Ground-state bootstrap of two planar rotors with antiferromagnetic coupling

The angles φⱼ have period 2π, and nⱼ = −i ∂/∂φⱼ has no cut-off. H = 2n₁² + n₂² + V, with
  V = 2 cos φ₁ + 2 cos φ₂ + cos(φ₁ − φ₂).
Bound the ground energy E₀ on both sides.

Bounds, including derived ones, are rounded outwards (lower ones down, upper ones up). Gaps and growth factors come from the printed numbers.

The ground state is invariant under (φ₁, φ₂) → (−φ₁, −φ₂). For an angle θ, write i[H, θ] = 2κm with [θ, m] = i, and V′ = i[m, V]. The stationarity of m sin tθ is the recursion 2κt⟨m cos tθ m⟩ = ⟨V′ sin tθ⟩ − ½κt³⟨cos tθ⟩. For instance, at t = 1:
  θ = φ₁: κ = 2, m = n₁, V′ = −2 sin φ₁ − sin(φ₁ − φ₂)
    ⟨m cos θ m⟩ = −0.25 − 0.25⟨cos φ₁⟩ − 0.125⟨cos φ₂⟩ + 0.25⟨cos 2φ₁⟩ + 0.125⟨cos(2φ₁ − φ₂)⟩
  θ = φ₁ − φ₂: κ = 3, m = (2n₁ − n₂)/3, V′ = (−4 sin φ₁ + 2 sin φ₂ − 3 sin(φ₁ − φ₂))/3
    ⟨m cos θ m⟩ = (−3 − 2⟨cos φ₁⟩ − 4⟨cos φ₂⟩ − 9⟨cos(φ₁ − φ₂)⟩ + 4⟨cos(2φ₁ − φ₂)⟩ + 2⟨cos(φ₁ − 2φ₂)⟩ + 3⟨cos(2φ₁ − 2φ₂)⟩)/36
  θ = φ₂: κ = 1, m = n₂, V′ = −2 sin φ₂ + sin(φ₁ − φ₂)
    ⟨m cos θ m⟩ = −0.5 − 0.25⟨cos φ₁⟩ − 0.25⟨cos φ₂⟩ + 0.5⟨cos 2φ₂⟩ + 0.25⟨cos(φ₁ − 2φ₂)⟩

For a real periodic F, H is the local energy ε = (H exp F)/exp F plus a positive form in the operators ∂ⱼ − ∂ⱼF. Take
  F = −0.56 cos φ₁ − 0.79 cos φ₂ − 0.2 cos(φ₁ − φ₂)
  ∂₁F = 0.56 sin φ₁ + 0.2 sin(φ₁ − φ₂)
  ∂₂F = 0.79 sin φ₂ − 0.2 sin(φ₁ − φ₂)
  ε = −0.68565 + 0.722 cos φ₁ + 0.986 cos φ₂ + 0.3136 cos 2φ₁ + 0.4 cos(φ₁ − φ₂) + 0.31205 cos 2φ₂ + 0.224 cos(2φ₁ − φ₂) + 0.158 cos(φ₁ − 2φ₂) + 0.06 cos(2φ₁ − 2φ₂)
A sum of squares proves ε ≥ −1.74, so E₀ ≥ −1.74. With more harmonics,
  F = −0.65 cos φ₁ − 0.92 cos φ₂ − 0.03 cos 2φ₁ − 0.23 cos(φ₁ − φ₂) − 0.02 cos 2φ₂ − 0.02 cos(2φ₁ − φ₂)
  ε = −0.93125 + 0.3874 cos φ₁ + 0.7394 cos φ₂ + 0.1641 cos 2φ₁ − 0.0368 cos(φ₁ + φ₂) + 0.258 cos(φ₁ − φ₂) + 0.3432 cos 2φ₂ + 0.078 cos 3φ₁ − 0.0008 cos(2φ₁ + φ₂) + 0.119 cos(2φ₁ − φ₂) + 0.2116 cos(φ₁ − 2φ₂) + 0.0368 cos 3φ₂ + 0.0036 cos 4φ₁ + 0.0796 cos(3φ₁ − φ₂) + 0.09775 cos(2φ₁ − 2φ₂) + 0.0092 cos(φ₁ − 3φ₂) + 0.0008 cos 4φ₂ + 0.0048 cos(4φ₁ − φ₂) + 0.023 cos(3φ₁ − 2φ₂) + 0.0008 cos(2φ₁ − 3φ₂) + 0.0018 cos(4φ₁ − 2φ₂)
Now ε ≥ −1.64, so E₀ ≥ −1.64.

At level L, an operator O combines products of up to L of V's exponentials, and of up to L − 1 with one nⱼ. Every state has ⟨O†O⟩ ≥ 0, and the ground state is stationary and has ⟨O†[H, O]⟩ ≥ 0 too. The least and greatest ⟨H⟩ that they allow bound E₀, by exactly checked semidefinite duals. The gap is from the lower bound to the best trial energy, relative to the energy gained from V, −E₀ ≈ 1.47.

L | operators | lower, from ⟨O†O⟩ alone | lower | upper | gap | seconds
1 | 9 | −1.73 | −1.64 | none | 0.11 | 0.06
2 | 33 | −1.495 | −1.4733 | −0.96 | 0.0015 | 0.3
3 | 75 | −1.4742 | −1.4710870 | −1.26 | 2.0×10⁻⁶ | 5

Trial states give E₀ ≤ −1.423 (a product state) and E₀ ≤ −1.4710841 (all |nⱼ| ≤ 15). The bootstrap's upper bound can't pass about −1.33, the ground energy with n shifted by (0.5, 0.5), whose commutators are the same. With constraints left out at level 2:

restriction | lower | distance from the best trial energy grows by
no exponential multiplies an nⱼ | −1.509 | ×17
only multiples of one term's angle | −1.4753 | ×1.9
⟨O†[H, O]⟩ ≥ 0 only at level 1, stationarity kept | −1.493 | ×9.9
no new operator uses φ₁ | −1.508 | ×17
no new operator uses φ₁ − φ₂ | −1.4801 | ×4.1

The constraints bound other means too. The last two columns are uncertified.

mean of | certified at level 2, with ⟨H⟩ ≤ the trial energy | an optimum of ⟨O†O⟩ ≥ 0 at level 1 | product state
cos(φ₁ − φ₂) | [0.228, 0.257] | 0.24 | 0.35
cos φ₁ | [−0.506, −0.468] | −0.55 | −0.50
cos φ₂ | [−0.699, −0.674] | −0.68 | −0.70
n₁² | [0.136, 0.161] | 0.13 | 0.14
n₁n₂ | [0.0315, 0.0386] | 0.024 | 0 within 10⁻⁴
n₂² | [0.323, 0.357] | 0.25 | 0.34

The mean of cos(φ₁ − φ₂) is provably positive, so that term is frustrated. O = 0.3 sin φ₁ − sin φ₂ has zero mean, ⟨O[H, O]⟩ ≤ 0.72 and ⟨O²⟩ ≥ 0.467, so E₁ − E₀ ≤ 1.542 (diagonalization gives 1.371).